Sums of squares for the XZ chain with off-diagonal exchange in a field

Each site n ∈ ℤ has a spin ½, with Pauli matrices Xₙ, Yₙ, Zₙ, and

H = Σₙ [−XₙXₙ₊₁ + 2 (XₙZₙ₊₁ + ZₙXₙ₊₁) − 0.5 ZₙZₙ₊₁ − Zₙ].

Bound the ground-state energy per site, e, by writing H as a constant plus squares.

Bounds are rounded outwards (lower ones down, upper ones up). Gaps come from the printed numbers.

Term by term, e ≥ −6.5. Anticommuting terms do better, with a term shared among its translates where that helps: (−X₁X₂ + 2X₁Z₂ − Z₁)² = 6 and (Z₁X₂ + Z₂X₃ − 0.5Z₂Z₃)² = 2.25, so e ≥ −√6 − 1.5 ≥ −3.950.

A square A†A has a nonnegative mean, and a Pauli string's lies in [−1, 1]. Write ≃ for equality once summed over translates.
A = 1 − 2X₁ + 2Z₁ + 4X₂ − 2Z₂ − 2iY₂X₃ has A†A = 33 − 4X₁ + 4Z₁ + 8X₂ − 4Z₂ − 16X₁X₂ + 8X₁Z₂ + 16Z₁X₂ − 8Z₁Z₂ + 8X₂X₃ + 16Z₂X₃ ≃ 33 + 4X₁ − 8X₁X₂ + 8X₁Z₂ + 32Z₁X₂ − 8Z₁Z₂.
B = 2 − X₁ − 4Z₂ + iY₂X₃ − 2iY₂Z₃ has B†B = 26 − 4X₁ − 16Z₂ + 8X₁Z₂ − 8X₂X₃ + 16X₂Z₃ ≃ 26 − 4X₁ − 16Z₁ − 8X₁X₂ + 24X₁Z₂.
The summand of H is then ≃ 0.0625 A†A + 0.0625 B†B − 3.6875, so e ≥ −3.6875.

Matrix-product states of bond dimension χ give e ≤ −3.57138 (χ = 2) and −3.57189 (χ = 4 to 32). From its unrounded means, the best has ⟨A†A⟩ = 1.05 and ⟨B†B⟩ = 0.80. With their weights these contribute 0.066 + 0.050 = 0.116, which up to rounding is its excess over −3.6875. The best product state found has −3.45957, which puts the correlation energy at about 0.11232. Gaps to −3.57189 below are fractions of that.

A semidefinite program finds the best squares built from all strings, of limited length, in a window of sites, with leftover terms of H bounded by their size:

most factors | most sites spanned | window | strings | e ≥ | gap | time
1 | 1 | 4 | 13 | −4.158 | 522% | 0.01 s
1 | 1 | 12 | 37 | −4.156 | 520% | 0.02 s
2 | 2 | 4 | 40 | −3.5796 | 6.9% | 0.02 s
2 | 2 | 10 | 112 | −3.57257 | 0.61% | 0.3 s
2 | 3 | 6 | 100 | −3.57232 | 0.38% | 0.2 s
3 | 3 | 4 | 112 | −3.5796 | 6.9% | 0.1 s
3 | 3 | 6 | 208 | −3.57211 | 0.20% | 2 s
2 | 3 | 10 | 184 | −3.57208 | 0.17% | 2 s

So −3.57208 ≤ e ≤ −3.57189. The lower bound comes from the row (2, 3, 10), by a separate certificate that is not printed. The row (2, 3, 6) falls from −3.57232 to −3.57258 when the squares may not use Xₙ anywhere, −3.57253 without Yₙ, −3.57252 without Zₙ, −3.57240 without ZₙZₙ₊₁, −3.57238 without XₙZₙ₊₁, −3.57238 without ZₙXₙ₊₁, −3.57237 without XₙXₙ₊₁ and −3.57235 without the identity. Other strings, which it uses no more than these, were not tested.

uncertified mean | best row's optimum | trial state
XₙXₙ₊₁ | 0.379 | 0.380
XₙZₙ₊₁ | −0.575 | −0.574
ZₙXₙ₊₁ | −0.575 | −0.574
ZₙZₙ₊₁ | 0.404 | 0.405
Zₙ | 0.692 | 0.692
Xₙ | −0.674 | −0.674